Bottom of the lowest band, from local energies, in a body-centred orthorhombic lattice with space group Ibca

A particle in the infinite continuum has H = −∇² + V, where

V = 10 C₁ + 8 C₂
C₁ = sin x sin 2y cos z
C₂ = sin 2x cos y sin z

The coordinates are the phases bᵢ·r of the conventional cell's reciprocal basis, so ∇² = ∂x² + 0.75∂y² + 1.25∂z², with energies in units of ħ²b₁²/2m. Reciprocal vectors G = (h, j, l) have integer entries with h + j + l even, and |G|² = h² + 0.75j² + 1.25l². Bound the least energy E₀, which is measured from V's mean.

Bounds are rounded outwards (lower ones down, upper ones up). Percentages come from the printed numbers.

Term by term V ≥ −(10×1 + 8×1) = −18, and subdividing the cell proves V ≥ v = −10.2. To improve on E₀ ≥ −10.2, write H = (∇ + ∇S)†·(∇ + ∇S) + ε, with S real and periodic. Here ε = V + ∇²S − |∇S|² is the local energy of exp(−S). The first term is nonnegative and annihilates exp(−S), so min ε ≤ E₀ ≤ max ε (Barta).

Build S from C₁ and C₂. Each symmetrized wave C below has −∇²C = tC, so its coefficient in ∇Cᵢ·∇Cⱼ is that in CᵢCⱼ times (tᵢ + tⱼ − t)/2.

wave | t | size at most
C₁ | 5.25 | 1
C₂ | 6 | 1
C₃ = cos 2y | 3 | 1
C₄ = cos 2x | 4 | 1
C₅ = cos 2z | 5 | 1
C₆ = cos x sin y sin 2z | 6.75 | 1
C₇ = cos 2y cos 2z | 8 | 1
C₈ = cos 2x cos 2z | 9 | 1
C₉ = cos 4y | 12 | 1
C₁₀ = cos x sin 3y sin 2z | 12.75 | 1
C₁₁ = cos 3x sin y sin 2z | 14.75 | 1
C₁₂ = cos 4x | 16 | 1
C₁₃ = cos 2x cos 4y | 16 | 1
C₁₄ = cos 4y cos 2z | 17 | 1
C₁₅ = cos 4x cos 2y | 19 | 1
C₁₆ = cos 3x sin 3y sin 2z | 20.75 | 1
C₁₇ = cos 4x cos 2z | 21 | 1
C₁₈ = cos 2x cos 4y cos 2z | 21 | 1
C₁₉ = cos 4x cos 2y cos 2z | 24 | 1

C₁² = 1/8 − (1/8) C₄ + (1/8) C₅ − (1/8) C₈ − (1/8) C₉ + (1/8) C₁₃ − (1/8) C₁₄ + (1/8) C₁₈, so |∇C₁|² = 21/32 − (13/32) C₄ + (11/32) C₅ − (3/32) C₈ + (3/32) C₉ − (11/32) C₁₃ + (13/32) C₁₄ − (21/32) C₁₈
C₁C₂ = (1/8) C₆ + (1/8) C₁₀ − (1/8) C₁₁ − (1/8) C₁₆, so ∇C₁·∇C₂ = (9/32) C₆ − (3/32) C₁₀ + (7/32) C₁₁ + (19/32) C₁₆
C₂² = 1/8 + (1/8) C₃ − (1/8) C₅ − (1/8) C₇ − (1/8) C₁₂ − (1/8) C₁₅ + (1/8) C₁₇ + (1/8) C₁₉, so |∇C₂|² = 3/4 + (9/16) C₃ − (7/16) C₅ − (1/4) C₇ + (1/4) C₁₂ + (7/16) C₁₅ − (9/16) C₁₇ − (3/4) C₁₉

For S = s₁C₁ + s₂C₂, ε has mean −0.65625 s₁² − 0.75 s₂², and its terms include C₁ times 10 − 5.25 s₁ and C₂ times 8 − 6 s₂.

The coefficients 40/21 and 4/3 would make ∇²S cancel V. Tuned for a term-by-term estimate, S = 0.7 C₁ + 0.62 C₂ gives
ε = −0.6098625 + 6.325 C₁ + 4.28 C₂ − 0.216225 C₃ + 0.1990625 C₄ − 0.0002625 C₅ − 0.244125 C₆ + 0.0961 C₇ + 0.0459375 C₈ − 0.0459375 C₉ + 0.081375 C₁₀ − 0.189875 C₁₁ − 0.0961 C₁₂ + 0.1684375 C₁₃ − 0.1990625 C₁₄ − 0.168175 C₁₅ − 0.515375 C₁₆ + 0.216225 C₁₇ + 0.3215625 C₁₈ + 0.2883 C₁₉.
The waves add up to at most 13.698 in size, so E₀ ≥ −14.31, which is no better than v.

Tuned for the true minimum, S = 1.1 C₁ + 0.7 C₂ gives
ε = −1.1615625 + 4.225 C₁ + 3.8 C₂ − 0.275625 C₃ + 0.4915625 C₄ − 0.2015625 C₅ − 0.433125 C₆ + 0.1225 C₇ + 0.1134375 C₈ − 0.1134375 C₉ + 0.144375 C₁₀ − 0.336875 C₁₁ − 0.1225 C₁₂ + 0.4159375 C₁₃ − 0.4915625 C₁₄ − 0.214375 C₁₅ − 0.914375 C₁₆ + 0.275625 C₁₇ + 0.7940625 C₁₈ + 0.3675 C₁₉.
Subdivision proves −4.86 ≤ ε ≤ 4.4 everywhere.

Since min ε is concave in S, it can be maximized numerically, and then proved by subdivision. The listed waves join S in order of their terms' sizes in the last ε above. The shortfall is measured from the upper end of −3.295 ≤ E₀ ≤ −3.294, which Ritz's method and a Schur complement give in 525 fully symmetric functions (the ground state is positive, so it has that symmetry).

waves in S | rounded coefficients of C₁, C₂ | E₀ ≥ | relative shortfall | time
C₁ and C₂ | 1.1, 0.70 | −4.84 | 47% | 0.4 s
+ C₁₆, C₁₈ | 1.2, 0.75 | −4.48 | 36% | 3.1 s
+ C₄, C₆, C₁₄ | 1.3, 0.79 | −4.29 | 30% | 2.2 s
+ C₃, C₁₁, C₁₃, C₁₇, C₁₉ | 1.4, 0.92 | −3.98 | 21% | 0.6 s
+ C₅, C₇, C₈, C₉, C₁₀, C₁₂, C₁₅ | 1.4, 0.92 | −3.77 | 14% | 0.6 s
+ 19 more from the previous row's ε | 1.6, 1.0 | −3.52 | 6.9% | 1.5 s

Second-order perturbation theory gives −10²×(1/8)/5.25 − 8²×(1/8)/6 ≈ −3.714, which is provably too low, by about 13% of |E₀|.

Scale V by λ, and compare the first row's bound and relative shortfall with those of the Schur complement on the 6 functions of least t, which lowers λV among the rest to a floor proved afresh for each λ. Barta's bounds use the unrounded coefficients.

λ | E₀ at most | floor of λV | rounded coefficients in S | Barta | Schur
0.25 | −0.2315 | −2.53 | 0.40, 0.29 | −0.565 (144%) | −0.2330 (0.65%)
1 | −3.294 | −10.2 | 1.1, 0.70 | −4.84 (47%) | −4.66 (41%)
4 | −25.4 | −40.5 | 2.4, 1.8 | −28.2 (11%) | −39.7 (56%)
16 | −131.0 | −162 | 5.0, 4.0 | −135.1 (3.1%) | −190 (45%)

Barta's bound is the higher only at λ = 4 and 16.